Counting the bound states of the well e^(−r²) + 4e^(−4r²)

In the continuum in three dimensions, H = −∇² + V(r) (ħ = 1, mass ½), with V(r) = −60(e^(−r²) + 4e^(−4r²)). For E = 0, −60 and −130, limit the number N(ℓ) of levels below E with angular momentum ℓ, and the total Σ(2ℓ + 1)N(ℓ).

Limits and their constants are rounded outwards to the digits shown (lower ones down, upper ones up), before being turned into whole counts. The tables' limits and the percentages come from the printed numbers.

In t = ln r, N(ℓ) counts the levels of −d²/dt² − q below −λ², where λ = ℓ + ½ and q = r²(E − V). At E = 0, q = 60r²(1 + 4e^(−3r²))e^(−r²), which peaks at r ≈ 0.61. As q ≤ 35.55 ≤ 6.5², only ℓ ≤ 5 can count (Hardy). Each nodal interval needs its own share of ∫q₊^p dt, where q₊ = max(q, 0) (Bargmann for p = 1, otherwise Glaser–Martin–Grosse–Thirring):
∫q₊ dt = 60, times 1/2, gives N ≤ 30.00/λ
∫q₊² dt = 1476, times 3/16, gives N ≤ 276.8/λ³
∫q₊⁴ dt ≈ 1284600, times 945/8192, gives N ≤ 148200/λ⁷
∫√q₊ dt ≈ 14.719, times 2/π, gives N ≤ 9.38, as V is monotonic (Calogero–Cohn)
Solvable wells in t, with y ∝ r^b, give both limits. Pöschl and Teller's c + Ay/(1 + y)² has ⌈(√(A + b²/4) − 2√(λ² − c))/b − ½⌉ levels. A negative count means none. Interval arithmetic proves:
(a) Aimed at ℓ = 4, y = (r/0.61)^(3/2) allows q ≥ −29.63 + 256y/(1 + y)², so N ≥ ⌈10.178 − 4√(λ² + 29.63)/3⌉.
(b) Aimed at ℓ = 0, y = (r/0.58)² allows q ≥ −7.67 + 164y/(1 + y)², so N ≥ ⌈5.922 − √(λ² + 7.67)⌉.
(c) Aimed at ℓ = 4, y = (r/0.61)^(5/2) allows q ≤ 5.82 + 120y/(1 + y)², so N ≤ ⌈3.911 − 4√(λ² − 5.82)/5⌉ for λ² > 5.82.
(d) Aimed at ℓ = 0, y = (r/0.58)² allows q ≤ 144y/(1 + y)², so N ≤ ⌈5.521 − λ⌉.
The table has the three integral limits that depend on λ, which are to be rounded down, and the lettered ones, which are to be rounded up. Then come the range that all the limits prove, Calogero and Cohn's included, and the true N from a validated node count.
ℓ | p=1 | p=2 | p=4 | (a) | (b) | (c) | (d) | proved | N
0 | 60.0 | 2220 | 19000000 | 2.88 | 3.10 | none | 5.03 | 4–6 | 4
1 | 20.0 | 82.1 | 8680 | 2.64 | 2.77 | none | 4.03 | 3–5 | 4
2 | 12.0 | 17.8 | 243 | 2.19 | 2.19 | 3.39 | 3.03 | 3–4 | 3
3 | 8.58 | 6.46 | 23.1 | 1.54 | 1.45 | 1.89 | 2.03 | 2 | 2
4 | 6.67 | 3.04 | 3.97 | 0.76 | 0.63 | 0.88 | 1.03 | 1 | 1
5 | 5.46 | 1.67 | 0.98 | −0.14 | −0.24 | −0.04 | 0.03 | 0 | 0
The total, 54, is bracketed by 4 + 9 + 15 + 14 + 9 = 51 and 6 + 15 + 20 + 14 + 9 = 64. For ℓ ≤ 5, Bargmann alone allows 345, and all the integrals 150. Numerically, as λ rises from ½, N drops at λ ≈ 1.8942, 3.1547, 4.2951 and 5.4174. These have Σλ ≈ 14.7614 and Σλ³ ≈ 276.419, which are 49% and 99.9% of their Lieb–Thirring limits, 30.00 and 276.8.

At E = −60, q = 60r²(−1 + e^(−r²) + 4e^(−4r²)), which peaks at r ≈ 0.45 and vanishes at 0.747. As q ≤ 19.4 ≤ 4.5², only ℓ ≤ 3 can count. The integrals are about 22.870, 304.26, 79894 and 7.8537, so N ≤ 11.44/λ, 57.05/λ³, 9217/λ⁷ and 4.9999.
Morse's c + A(2y − y²) has ⌈(√A − √(λ² − c))/|b| − ½⌉ levels.
(a) Aimed at ℓ = 2, y = (r/0.45)^(5/4) allows q ≥ −8.24 + 27(2y − y²), so N ≥ ⌈3.656 − 4√(λ² + 8.24)/5⌉.
(b) Aimed at ℓ = 0, y = (r/0.47)^(3/2) allows q ≥ −1.1 + 18(2y − y²), so N ≥ ⌈2.328 − 2√(λ² + 1.1)/3⌉.
(c) Aimed at ℓ = 2, y = (r/0.4)⁴ allows q ≤ 3.95 + 76y/(1 + y)², so N ≤ ⌈1.737 − √(λ² − 3.95)/2⌉ for λ² > 3.95.
(d) Aimed at ℓ = 0, y = (r/0.38)^(5/2) allows q ≤ 0.09 + 84y/(1 + y)², so N ≤ ⌈3.200 − 4√(λ² − 0.09)/5⌉.
ℓ | p=1 | p=2 | p=4 | (a) | (b) | (c) | (d) | proved | N
0 | 22.9 | 457 | 1180000 | 1.32 | 1.55 | none | 2.88 | 2–3 | 2
1 | 7.63 | 16.91 | 540 | 1.06 | 1.10 | none | 2.03 | 2–3 | 2
2 | 4.58 | 3.66 | 15.2 | 0.61 | 0.52 | 0.98 | 1.22 | 1 | 1
3 | 3.27 | 1.34 | 1.44 | 0.03 | −0.11 | 0.30 | 0.42 | 1 | 1
The total, 20, is bracketed by 2 + 6 + 5 + 7 = 20 and 3 + 9 + 5 + 7 = 24.

At E = −130, q = 10r²(−13 + 6e^(−r²) + 24e^(−4r²)), which peaks at r ≈ 0.34 and vanishes at 0.513. As q ≤ 8.63 ≤ 3.5², only ℓ ≤ 2 can count. The integrals are about 9.3656, 54.692, 2818.0 and 4.9107, so N ≤ 4.683/λ, 10.26/λ³, 325.1/λ⁷ and 3.13.
(a) Aimed at ℓ = 0, y = (r/0.34)² allows q ≥ 8.6(2y − y²), so N ≥ ⌈0.966 − λ/2⌉.
(b) Aimed at ℓ = 2, y = (r/0.33)³ allows q ≤ 1.05 + 30.4y/(1 + y)², so N ≤ ⌈1.405 − 2√(λ² − 1.05)/3⌉ for λ² > 1.05.
(c) Aimed at ℓ = 0, y = (r/0.28)³ allows q ≤ 0.22 + 39.6y/(1 + y)², so N ≤ ⌈1.657 − 2√(λ² − 0.22)/3⌉.
ℓ | p=1 | p=2 | p=4 | (a) | (b) | (c) | proved | N
0 | 9.37 | 82.1 | 41700 | 0.71 | none | 1.55 | 1–2 | 1
1 | 3.13 | 3.04 | 19.1 | 0.21 | 0.68 | 0.71 | 1 | 1
2 | 1.88 | 0.66 | 0.54 | −0.29 | −0.11 | 0.02 | 0 | 0
The total, 4, is bracketed by 1 + 3 = 4 and 2 + 3 = 5.